Bounding an observable with 2-RDM conditions: 6 electrons in 5 orbitals of triplet methylnitrene with its C–N bond stretched to 1.55 Å

Triplet methylnitrene (CH₃N, SMILES C[N]), with its C–N bond stretched from 1.35 to 1.55 Å. Its heavy atoms lie along y. We keep 6 electrons in 5 delocalized ROHF/def2-SVP orbitals of the triplet, named by their main parts, and freeze the other 10. Filled in the mean field: 1 = s(N) + σ(C–N), 2 = s(N) − σ(C–N). Half filled: 3 = px(N), 4 = pz(N). Empty: 5 = σ*(C–N).

H = Σ h_pq E_pq + ½ Σ (pq|rs)(E_pq E_rs − δ_qr E_ps), where E_pq = a_p†a_q + b_p†b_q, and a and b annihilate up and down electrons. Our bounds are for this finite model, defined by these rounded integrals, with h_pq = h_qp, (pq|rs) = (qp|rs) = (rs|pq) and all others zero. All energies are in millihartree.
h11 = −3811, h22 = −3247, h33 = −3303, h44 = −3303, h55 = −2543, h12 = −69, h15 = 449, h25 = −401
(11|11) = 656, (11|22) = 578, (11|33) = 620, (11|44) = 620, (11|55) = 586, (22|22) = 599, (22|33) = 563, (22|44) = 563, (22|55) = 534, (33|33) = 681, (33|44) = 613, (33|55) = 515, (44|44) = 681, (44|55) = 515, (55|55) = 633
(12|12) = 124, (13|13) = 112, (14|14) = 112, (15|15) = 98, (23|23) = 40, (24|24) = 40, (25|25) = 116, (34|34) = 34, (35|35) = 26, (45|45) = 26
(11|12) = −26, (11|15) = −108, (11|25) = 64, (22|12) = 36, (22|15) = −38, (22|25) = 75, (33|12) = 49, (33|15) = −113, (33|25) = 101, (44|12) = 49, (44|15) = −113, (44|25) = 101, (55|12) = −83, (55|15) = −47, (55|25) = −17
(12|15) = 3, (12|25) = 76, (13|23) = 38, (13|35) = −38, (14|24) = 38, (14|45) = −38, (15|25) = −65, (23|35) = 2, (24|45) = 2

We want two-sided bounds on A = E21, the one-electron density matrix element between orbital 1 and orbital 2, in the lowest triplet. Which conditions matter for it? The variational 2-RDM (two-electron reduced density matrix) lower bound, or bootstrap, is a semidefinite program. Its unknowns are the one- and two-body moments (expectation values), and it minimizes ⟨H⟩ under conditions that the true state meets. The moments that it finds, the minimizer, need not be those of any state. They can be taken real, and averaged over spin rotations and the changes of orbitals' signs that leave H unchanged. For an open shell, averaging over rotations makes the program smaller but the bound weaker. We start with the sum rules ⟨N⟩ = 6, ⟨E_pq N⟩ = 6⟨E_pq⟩ and ⟨S²⟩ = 2, and with ⟨O†O⟩ ≥ 0 for every O that removes two electrons (the P condition), adds two (Q) or moves one (G). To bound A, we minimize ⟨A⟩ or ⟨−A⟩ instead, with the ceiling ⟨H⟩ ≤ −12422.75, which is just above the energy of the trial state. At each step we try further conditions, going on to larger ones, up to a limit, if none gains much. We shortlist them by their results, and from that list keep the cheapest that narrows the range at least three quarters as much as the best. Tables also give the gain in the energy bound.

For orbital 1, say, α1 = a1†a1, β1 = b1†b1, α1′ = 1 − α1, n1 = E11, m1 = 2 − n1, q1 = n1 − 1, S1 is its spin, and s1 and d1 project on single and double occupation. A configuration lists the number of electrons in each orbital. We compare with a trial state, here the lowest triplet eigenvector, at −12422.753. Its main configurations, with their weights rounded down, are 22110 97.9%, 20112 0.75%, 12111 0.62%, 11112 0.39%, 02112 0.21%, 21111 0.08%. Numbers are computed in floating point unless they are called proved. Proved bounds are rounded outwards. Unproved energies and gains can be off by 1 in their last digit, as we round them so that they add up. Working uses the printed numbers, an expectation value given without working uses the unrounded moments, and a 0 may be a small number rounded.

The trial state has ⟨A⟩ = 0.01408. Adding λA to H, made Hermitian, would change its energy by λ⟨A⟩ − ½χλ² to second order, with χ = 0.0228 per hartree. So actual states with a small extra energy g can shift ⟨A⟩ by about √(2χg). P, Q and G bound the energy by −12426.823, which is g = 4.073 below the ceiling, and that suggests a range of ±0.01363. Diagonalizing H + λA for all λ shows that actual triplet states within that g shift it by −0.01247 and +0.01602 at most.

Step 1. The range is 0.00016 to 0.02976, a width of 0.02960. We always look at the end that is further from the trial state's value. Here that is the upper end, the minimizer of ⟨−A⟩. We show a few of the moments, rounded, in units of 10⁻⁴. We mostly pick ones that differ a lot from the trial state's, or that A or a test below depends on.
moment | meaning | trial state | minimizer
d5 | σ*(C–N) doubly occupied | 136 | 317
m2 | holes in orbital 2 | 198 | 416
n5 | electrons in σ*(C–N) | 343 | 640
q3q4 | excess electrons in px(N) times excess electrons in pz(N) | 0 | −79
E21 | an electron from orbital 1 to orbital 2 | 141 | 298
E51 | an electron from orbital 1 to σ*(C–N) | 80 | 156
E51² | a pair from orbital 1 to σ*(C–N) | −925 | −1352
Against the trial state, the minimizer changes the terms of H that move no electrons by +27.89. Among the others, it saves most on moving an electron from orbital 1 to σ*(C–N) (−8.40), then a pair from orbital 2 to σ*(C–N) (−7.41), then two electrons from orbitals 1 and 2 to σ*(C–N) (−4.90).

In the first two steps we search separately for broken equations ⟨[H, E_pq]⟩ = 0, and may reserve a numbered test for one of them, even if other kinds of test promise more. To find the other numbered tests, we scan thousands of simple inequalities at the minimizer, and pick a few that it breaks, favouring short ones with a large estimated gain.

(1) An eigenstate's energy doesn't change to first order when orbital 2 is rotated into orbital 1, so ⟨[H, E12]⟩ = 0. We write out the commutator's largest terms, with the moments as plain numbers, and add the others last.
⟨[H, E12]⟩ = ⟨−65 E52² − 393 E21 + 65 E51² + 50.5 m2n5 − 227 m2E21 + 52 E21n5 − 50.5 m1n5 + …⟩ = −65(−0.2355) − 393(0.0298) + 65(−0.1352) + 50.5(0.0774) − 227(0.0165) + 52(0.0568) − 50.5(0.056) + 2.12 ≈ −2.78, which is impossible.

Erdahl's T2 condition is ⟨O†O + OO†⟩ ≥ 0 for any sum O of products of a creator followed by two annihilators. The three-body terms cancel.
(2) This tests the amplitude for moving an electron from orbital 1 to σ*(C–N) with the T2 operators u = b5†a1a5, v = b3†a3a5 and w = b4†a4a5, writing (u,v) for ⟨u†v + vu†⟩.
(u,u) = ⟨α1α5β5′ + α1′α5′β5⟩ = ⟨α5 − α1′α5 + α1′β5 − α5β5⟩ = 320 − 139 + 141 − 317 = 5
(v,v) = ⟨α3β3′α5 + α3′β3α5′⟩ = ⟨β3 − α3β3 + α3α5 − β3α5⟩ = 5016 − 61 + 164 − 171 = 4948
(w,w) = ⟨α4β4′α5 + α4′β4α5′⟩ = ⟨β4 − α4β4 + α4α5 − β4α5⟩ = 5016 − 61 + 164 − 171 = 4948
(u,v) = ⟨−a3†b5†b3a1⟩ = −461
(u,w) = ⟨−a4†b5†b4a1⟩ = −461
(v,w) = ⟨−a3†b4†b3a4⟩ = 1643
For O = 15u + v + w, (O,O) = 225(5) + 4948 + 4948 + 30(−461) + 30(−461) + 2(1643) = −13353, which is impossible. The trial state gives 6953.

(3) X = q3 + q4, the electrons in px(N) and pz(N) less 2, takes integer values, so X² ≥ X.
⟨X⟩ = ⟨q3 + q4⟩ = 32 + 32 = 64
⟨X²⟩ = ⟨2 − s3 − s4 + 2 q3q4⟩ = 20000 − 9911 − 9911 + 2(−79) = 20
⟨½X(X − 1)⟩ = ½(20) − ½(64) = −22, which is impossible. The trial state gives 0.

T1 is like T2, but for products of three annihilators. Braces limit O to some orbitals. Three sets in braces give the orbitals for each of O's three factors. We can ask that a few orbitals have a positive reduced density matrix, with only the electron numbers and spins that the other orbitals can complete. Its higher moments are new unknowns, shared with any other condition on those orbitals. A triangle inequality says that the probabilities of an occupation pattern on three spin orbitals and of its opposite have a nonnegative sum. The Brillouin conditions are ⟨[H, E_pq]⟩ = 0, which holds in any eigenstate. The stability condition is ⟨[O†, [H, O]]⟩ ≥ 0 for every combination O of the E_pq, which keeps N and S and so can't lower the energy.
A condition's cost is its number of Lagrange multipliers: one for an equation or inequality, and r(r + 1)/2 for each spin block with r rows, which makes 1000 for P, Q and G.
To search for good orbitals for a type of condition, we estimate the gains of many choices for the end that we look at, solve with up to three of the most promising, and list the best for that end. Other candidates may just take the orbitals of a numbered test. In all we solve with 16 conditions, and list 10. From a long list like this one we also drop some at random, but never the best of all for that end.
condition | cost | energy gain | least ⟨A⟩ | greatest ⟨A⟩ | width
(2) alone | 1 | 1.112 | 0.00171 | 0.02837 | 0.02666
(1) alone | 1 | 0.000 | 0.00062 | 0.02931 | 0.02869
(2) with any coefficients | 6 | 1.219 | 0.00209 | 0.02837 | 0.02628
Brillouin conditions | 10 | 0.000 | 0.00063 | 0.02929 | 0.02866
(3) for every choice of orbitals | 10 | 0.215 | 0.00020 | 0.02917 | 0.02897
density matrix of {3,4} | 14 | 0.215 | 0.00020 | 0.02917 | 0.02897
T1 on {1,2,5} | 37 | 1.253 | 0.00303 | 0.02750 | 0.02447
T2 on {1,5}†{1,5}{3,4} | 172 | 1.912 | 0.00414 | 0.02649 | 0.02235
all triangle inequalities | 240 | 0.238 | 0.00029 | 0.02953 | 0.02924
stability condition | 325 | 0.000 | 0.00016 | 0.02976 | 0.02960
The Brillouin conditions close 0% of the energy gap, and 3% of the range. We keep T2 on {1,5}†{1,5}{3,4}.

Step 2. We look at the upper end, the minimizer of ⟨−A⟩.
moment | meaning | trial state | minimizer
m2 | holes in orbital 2 | 198 | 374
n5 | electrons in σ*(C–N) | 343 | 571
S2·S3 | spin correlation of orbital 2 and px(N) | −4 | 49
E21 | an electron from orbital 1 to orbital 2 | 141 | 265
E52² | a pair from orbital 2 to σ*(C–N) | −1716 | −2241

(4) Let T = S1 + S2, the spin of orbitals 1 and 2, and R = S − T. They must couple to spin 1, so T·S = ½(S² + T² − R²) is 0 if T² = 0, and otherwise has these ranges: T² = ¾, −½ to 1; T² = 2, −1 to 2. So 4 T² − 3 T·S ≥ 0.
⟨T²⟩ = ⟨¾ s1 + ¾ s2 + 2 S1·S2⟩ = ¾(151) + ¾(112) + 2(−55) ≈ 87
⟨T·R⟩ = ⟨S1·S3 + S1·S4 + S1·S5 + S2·S3 + S2·S4 + S2·S5⟩ = −14 + (−14) + 18 + 49 + 49 + 7 = 95
With T·S = T² + T·R, ⟨4 T² − 3 T·S⟩ = ⟨T² − 3 T·R⟩ = 87 − 3(95) = −198, which is impossible. The trial state gives 85.

(5) The spin of px(N) can couple to orbital 2 only while that holds one electron, and S2·S3 is −¾ in a singlet and ¼ in a triplet. So S2·S3 ≤ ¼ s2.
⟨¼ s2 − S2·S3⟩ = ¼(112) − 49 = −21, which is impossible. The trial state gives 15.5.

Doublet or quartet limits O to that spin.
We solve with 10 conditions, and list 7.
condition | cost | energy gain | least ⟨A⟩ | greatest ⟨A⟩ | width
(5) alone | 1 | 0.023 | 0.00427 | 0.02647 | 0.02220
(4) for every choice of orbitals | 10 | 0.225 | 0.00416 | 0.02591 | 0.02175
Brillouin conditions | 10 | 0.016 | 0.00424 | 0.02622 | 0.02198
density matrix of {2,3} | 14 | 0.023 | 0.00427 | 0.02647 | 0.02220
doublet T1 on {5}{1,2}{2,3,4} | 66 | 0.556 | 0.00530 | 0.02498 | 0.01968
T2 on {3,4}†{1,5}{1,2,5} | 157 | 1.237 | 0.00699 | 0.02129 | 0.01430
T1 on {1,2,3,5} | 220 | 0.990 | 0.00769 | 0.02312 | 0.01543
We keep T2 on {3,4}†{1,5}{1,2,5}.

Step 3. We look at the upper end, the minimizer of ⟨−A⟩.
moment | meaning | trial state | minimizer
m2 | holes in orbital 2 | 198 | 315
n5 | electrons in σ*(C–N) | 343 | 465
E21 | an electron from orbital 1 to orbital 2 | 141 | 213
E51 | an electron from orbital 1 to σ*(C–N) | 80 | 93
E52² | a pair from orbital 2 to σ*(C–N) | −1716 | −1994

We solve with 7 conditions, and list 4.
condition | cost | energy gain | least ⟨A⟩ | greatest ⟨A⟩ | width
Brillouin conditions | 10 | 0.003 | 0.00706 | 0.02119 | 0.01413
T1 on {1,2,3,5} | 220 | 0.316 | 0.00896 | 0.01979 | 0.01083
density matrices of {1,2,3}, {1,2,4} and {1,2,5} | 228 | 0.521 | 0.00987 | 0.01887 | 0.00900
quartet T2 on {1,2,5}†{1,3,4,5}{2,3,4,5} | 465 | 0.004 | 0.00699 | 0.02126 | 0.01427
We keep the density matrices of {1,2,3}, {1,2,4} and {1,2,5}.

T2′ extends T2 by letting each of its two squares add its own single annihilators, on any of the same orbitals, to O.
For comparison, we add whole conditions to P, Q and G in place of ours.
condition | cost | energy gap | width | width with the Brillouin conditions too
all of T1 | 875 | 0.452 | 0.00927 | 0.00917
all of T2′ | 10455 | 0.014 | 0.00177 | 0.00176

For the member of the multiplet with Sz = S, which S₊ annihilates, instead of the average over rotations, P, Q and G alone would cost 2795 and leave an energy gap of 0.000.

For the conditions that we kept, the Lagrange multipliers write A and −A as constants plus terms with nonnegative expectation values (sum-of-squares certificates, too long to print). Rounding them and the trial state, checking in exact arithmetic and rounding the result outwards proves 0.00986 ≤ ⟨A⟩ ≤ 0.01887.